Cluster expansion of a lattice gas on the body-centred tetragonal lattice: how to share the energy among clusters

The infinite body-centred tetragonal lattice consists of the integer points (x, y, z) with all three coordinates even or all odd, with metric R² = x² + y² + 3z². Each site has an occupation n = 0 or 1, and H = Σ V nᵢnⱼ + Σ W nᵢnⱼnₖ + Σ Y nᵢnⱼnₖnₗ − Σ μ nᵢ, counting each pair once, with couplings labelled by symmetry class. W acts on every image of the triangle (0,0,0), (2,0,0), (1,1,1) (8 per site). Y acts on every image of the tetrahedron (0,0,0), (2,0,0), (1,−1,1), (1,1,1) (2 per site).

class | R² | example | pairs per site
1 | 4 | (0,0,0) to (2,0,0) | 2
2 | 5 | (0,0,0) to (1,1,1) | 4
4 | 12 | (0,0,0) to (0,0,2) | 1

Bound the ground-state energy per site, E₀, for (V₁, V₂, V₄, W, Y, μ) = (−4, −1, −2, 1, 1, 2), (8, 8, 3, −1, −1, 23) and (8, 5, 1, 2, 3, 43).

With spatial averages θ = ⟨n⟩, P = ⟨nᵢnⱼ⟩, T = ⟨nᵢnⱼnₖ⟩ and U = ⟨nᵢnⱼnₖnₗ⟩, the energy per site is E = 2V₁P₁ + 4V₂P₂ + V₄P₄ + 8WT + 2YU − μθ. If a cluster's energy ε averages to E over its symmetry images, then E₀ ≥ min ε. Equal shares divide each coefficient by the number of such terms in the cluster. Optimized shares, from a linear program, move weight between terms that are congruent under the lattice's symmetries. Consistent marginals also allow differences of congruent products that are not in H, which average to zero too. Every bound is checked exactly on all states. The clusters need not be nested, and a site's letter also stands for its value.

sites | cluster | terms in θ, P₁, P₂, P₄, T, U | states up to symmetry
6 | a (0,0,0), b (2,0,0), c (1,−1,1), d (1,1,1), e (0,0,2), f (2,0,2) | 6, 3, 8, 2, 8, 2 | 21
8 | a (1,−1,−1), b (1,1,−1), c (0,0,0), d (2,0,0), e (1,−1,1), f (1,1,1), g (0,0,2), k (2,0,2) | 8, 4, 12, 4, 12, 3 | 55
11 | a (0,0,0), b (2,0,0), c (0,2,0), d (2,2,0), e (−1,1,1), f (1,1,1), g (3,1,1), k (0,0,2), l (2,0,2), m (0,2,2), o (2,2,2) | 11, 10, 16, 4, 20, 4 | 336
13 | a (0,0,0), b (2,0,0), c (0,2,0), d (2,2,0), e (1,−1,1), f (−1,1,1), g (1,1,1), k (3,1,1), l (1,3,1), m (0,0,2), o (2,0,2), p (0,2,2), r (2,2,2) | 13, 12, 24, 4, 32, 8 | 708

The 6-site cluster can be checked by hand. The table below lists its states up to symmetry, with their sums of the terms in θ, P₁, P₂, P₄, T, U, and their energies.
For (−4, −1, −2, 1, 1, 2), equal shares for (θ, P₁, P₂, P₄, T, U) are (−1/3, −8/3, −1/2, −1, 1, 1), which gives ε₁ ≥ −9. Adding (ab + ef) − 2cd, which averages to 0, gives ε₁′ ≥ −7.
For (8, 8, 3, −1, −1, 23), equal shares are (−23/6, 16/3, 4, 3/2, −1, −1), which gives ε₂ ≥ −23/3. Adding (23/24)(a + b + e + f) − (23/12)(c + d) − (5/24)(ab + ef) + (5/12)cd, which averages to 0, gives ε₂′ ≥ −23/4.
For (8, 5, 1, 2, 3, 43), equal shares are (−43/6, 16/3, 5/2, 1/2, 2, 3), which gives ε₃ ≥ −17. Adding (1/4)(ab + ef) − (1/2)cd, which averages to 0, gives ε₃′ ≥ −33/2.

abcdef | sums of its terms | 6ε₁ | 6ε₁′ | 6ε₂ | 8ε₂′ | 6ε₃ | 12ε₃′
000000 | 0, 0, 0, 0, 0, 0 | 0 | 0 | 0 | 0 | 0 | 0
000001 | 1, 0, 0, 0, 0, 0 | −2 | −2 | −23 | −23 | −43 | −86
000011 | 2, 1, 0, 0, 0, 0 | −20 | −14 | −14 | −5 | −54 | −105
000100 | 1, 0, 0, 0, 0, 0 | −2 | −2 | −23 | −46 | −43 | −86
000101 | 2, 0, 1, 0, 0, 0 | −7 | −7 | −22 | −37 | −71 | −142
000111 | 3, 1, 2, 0, 1, 0 | −22 | −16 | 5 | 5 | −55 | −107
001100 | 2, 1, 0, 0, 0, 0 | −20 | −32 | −14 | −46 | −54 | −114
001101 | 3, 1, 2, 0, 1, 0 | −22 | −34 | 5 | −13 | −55 | −116
001111 | 4, 2, 4, 0, 4, 1 | −22 | −28 | 38 | 37 | 18 | 33
010001 | 2, 0, 0, 1, 0, 0 | −10 | −10 | −37 | −34 | −83 | −166
010010 | 2, 0, 0, 0, 0, 0 | −4 | −4 | −46 | −46 | −86 | −172
010011 | 3, 1, 0, 1, 0, 0 | −28 | −22 | −28 | −16 | −94 | −185
010101 | 3, 0, 2, 1, 0, 0 | −18 | −18 | −12 | −16 | −96 | −192
010110 | 3, 0, 2, 0, 0, 0 | −12 | −12 | −21 | −28 | −99 | −198
010111 | 4, 1, 3, 1, 1, 0 | −33 | −27 | 15 | 26 | −80 | −157
011101 | 4, 1, 4, 1, 2, 0 | −30 | −42 | 33 | 32 | −53 | −112
011110 | 4, 1, 4, 0, 2, 0 | −24 | −36 | 24 | 20 | −56 | −118
011111 | 5, 2, 6, 1, 5, 1 | −30 | −36 | 66 | 82 | 20 | 37
110011 | 4, 2, 0, 2, 0, 0 | −52 | −40 | −10 | 14 | −102 | −198
110111 | 5, 2, 4, 2, 2, 0 | −54 | −42 | 51 | 80 | −61 | −116
111111 | 6, 3, 8, 2, 8, 2 | −36 | −36 | 108 | 144 | 96 | 192

For (−4, −1, −2, 1, 1, 2), take vacancies only at (0,0,0), with periods (2,2,0), (2,−2,0), (0,0,2) (4-site cell, space group P4/mmm). Its moments (θ, P₁, P₂, P₄, T, U) are (3/4, 1/2, 1/2, 3/4, 1/4, 0), so E₀ ≤ −7. The table gives a lowest state of each cluster under equal shares, and its lower bounds. Gaps, in brackets, are relative to the ordering energy (a uniformly random configuration’s energy minus this one’s), −27/8 + 7 = 29/8. Consistent marginals gain nothing over optimized shares on these clusters.

sites | lowest state | equal | optimized
6 | 110111 | −9 (55%) | −7
8 | 11011111 | −29/4 (6.9%) | −7
11 | 11111011111 | −584/55 (99.8%) | −7
13 | 1111110111111 | −128/13 (79%) | −7

So E₀ = −7. On 6 sites equal shares pick 110111, which, averaged over the cluster's symmetries, gives ⟨cd⟩ = 0 but ⟨ab⟩ = 1, although these are congruent.

For (8, 8, 3, −1, −1, 23), take particles only where x + y + z ≡ 0 mod 4 (4-site cell, space group I4/mmm). Its moments are (1/4, 0, 0, 0, 0, 0), so E₀ ≤ −23/4. Gaps, in brackets, are relative to the ordering energy, 1/8 + 23/4 = 47/8. Consistent marginals gain nothing over optimized shares on these clusters.

sites | lowest state | equal | optimized
6 | 010010 | −23/3 (33%) | −23/4
8 | 01001001 | −143/24 (3.5%) | −23/4
11 | 01100001001 | −92/11 (44%) | −23/4
13 | 0000110110000 | −92/13 (23%) | −23/4

So E₀ = −23/4. On 6 sites equal shares pick 010010, which gives ⟨c⟩ = 0 but ⟨a⟩ = 1/2.

For (8, 5, 1, 2, 3, 43), take particles only where x + y + z ≡ 0, 1 mod 4 (4-site cell, space group I4₁/amd). Its moments are (1/2, 0, 1/4, 0, 0, 0), so E₀ ≤ −33/2. Gaps, in brackets, are relative to the ordering energy, −79/8 + 33/2 = 53/8. Consistent marginals gain nothing over optimized shares on these clusters. An entry “same” repeats the bound to its left.

sites | lowest state | equal | optimized
6 | 110011 | −17 (7.5%) | −33/2
8 | 01011010 | −33/2 | same
11 | 01101011001 | −203/11 (30%) | −33/2
13 | 0110110111001 | −772/39 (50%) | −33/2

So E₀ = −33/2.

The linear programs for the two largest clusters took 0.1 s on 11 sites and 0.3 s on 13 sites.